First stop band for sound in a laminate of six layers

Longitudinal waves cross an infinite laminate of period 1, obeying −(p u′)′ = λ w u with λ = (2πν)². Its layers have thicknesses d = 0.05, 0.1, 0.3, 0.35, 0.05 and 0.15, moduli p = 1, 4, 4, 50, 1 and 4, and densities w = 1.5, 12, 8, 12, 3 and 1.5. Bound the frequencies ν₁ and ν₂ at the edges of the first gap.

Bounds are rounded outwards (lower ones down, upper ones up). Percentages come from the printed numbers, and those after “at least” are rounded down.

The edges are the two lowest antiperiodic eigenvalues λⱼ = 1/xⱼ, and by Hadamard's theorem the period's transfer matrix has (2 + tr T)/4 = Π(1 − λxⱼ). A layer with r = d/p, m = wd and φ² = λrm multiplies (u, pu′) by [[cos φ, r sin φ/φ], [−λm sin φ/φ, cos φ]]. The running product T is a power series with exact rational coefficients, shown here cut short and rounded:

through layer | r | m | T₁₁ | T₁₂ | T₂₁ | T₂₂
1 | 0.05 | 0.075 | 1 − 0.001875λ + 5.8594×10⁻⁷λ² | 0.05 − 3.1250×10⁻⁵λ | −0.075λ + 4.6875×10⁻⁵λ² | 1 − 0.001875λ + 5.8594×10⁻⁷λ²
2 | 0.025 | 1.2 | 1 − 0.01875λ + 7.6758×10⁻⁵λ² | 0.075 − 0.00095313λ | −1.275λ + 0.0094219λ² | 1 − 0.076875λ + 0.00040371λ²
3 | 0.075 | 2.4 | 1 − 0.204375λ + 0.0066896λ² | 0.15 − 0.015719λ | −3.675λ + 0.24117λ² | 1 − 0.346875λ + 0.016360λ²
4 | 0.007 | 4.2 | 1 − 0.2448λ + 0.011544λ² | 0.157 − 0.020386λ | −7.875λ + 1.1741λ² | 1 − 0.991575λ + 0.090601λ²
5 | 0.05 | 0.15 | 1 − 0.6423λ + 0.071664λ² | 0.207 − 0.070616λ | −8.025λ + 1.2406λ² | 1 − 1.0189λ + 0.097409λ²
6 | 0.0375 | 0.225 | 1 − 0.94746λ + 0.12132λ² | 0.2445 − 0.10975λ | −8.25λ + 1.4193λ² | 1 − 1.0697λ + 0.11766λ²

The full, unrounded product has
(2 + tr T)/4 ≈ 1 − 0.504281 λ + 0.0597466 λ² − 0.00230979 λ³ + 4.49427×10⁻⁵ λ⁴ − 5.29842×10⁻⁷ λ⁵ + …

The xⱼ are the Green's operator's eigenvalues, all positive, and Newton's identities give its traces sₙ = Σ xⱼⁿ:
s₁ = Σr Σm/4 = 0.2445×8.25/4 = 0.50428125
s₂ ≈ 0.504281 s₁ − 0.0597466 × 2 ≈ 0.134806
s₃ ≈ 0.504281 s₂ − 0.0597466 s₁ + 0.00230979 × 3 ≈ 0.0447804
s₄ ≈ 0.504281 s₃ − 0.0597466 s₂ + 0.00230979 s₁ − 4.49427×10⁻⁵ × 4 ≈ 0.0155127
s₅ ≈ 0.504281 s₄ − 0.0597466 s₃ + 0.00230979 s₂ − 4.49427×10⁻⁵ s₁ + 5.29842×10⁻⁷ × 5 ≈ 0.00543864

Since x₁ ≤ s₁, ν₁ ≥ 0.224 (Lyapunov, Krein). The ratio sₙ/sₙ₋₁ bounds x₁ from below, being a weighted mean of the xⱼ. Likewise the roots of (s₃ − xs₂)(s₅ − xs₄) = (s₄ − xs₃)² are Ritz values, and bound x₁ and x₂ from below. From these s₂ to s₅, x² − 0.44805x + 0.033759 ≈ 0, so x₁ ≥ 0.35219 and x₂ ≥ 0.0958. Each leaves less of s₅ for the other: x₁⁵ + x₂⁵ ≤ s₅, with x₂ ≤ x₁, gives x₁ ≤ 0.35235 and x₂ ≤ 0.115. The exact traces confirm all four. Without rounding, in terms of ν = 1/(2π√x), and ending at other traces, against a true gap of about 0.231407 (uncertified, from the roots of 2 + tr T):

last trace | ν₁ | ν₂ | share of the gap proved
1 | ≥ 0.224 | ≥ 0.316 | none
2 | [0.262, 0.308] | ≥ 0.317 | 3.89%
3 | [0.2670, 0.2762] | ≥ 0.354 | 33.6%
4 | [0.2679, 0.2693] | [0.400, 0.674] | 56.5%
5 | [0.268123, 0.268183] | [0.469, 0.515] | 86.8%
6 | [0.2681365, 0.2681388] | [0.4944, 0.5014] | 97.8%
7 | [0.2681370, 0.2681372] | [0.49880, 0.49979] | 99.7%
8 | [0.2681371, 0.2681372] | [0.49943, 0.49958] | 99.95%
9 | [0.2681371, 0.2681372] | [0.499528, 0.499550] | 99.99%

Nine traces take 38 ms and forbid 0.2681372 < ν < 0.499528, a band 60% as wide as its central frequency. By their upper bounds, the two edges supply at least 69% and 20% of s₁, and 97% and 2.3% of s₃. The travel time is Σ√(rm) ≈ 0.0612 + 0.173 + 0.424 + 0.171 + 0.0866 + 0.0919, so Bragg's condition gives ν ≈ 0.496, inside the gap.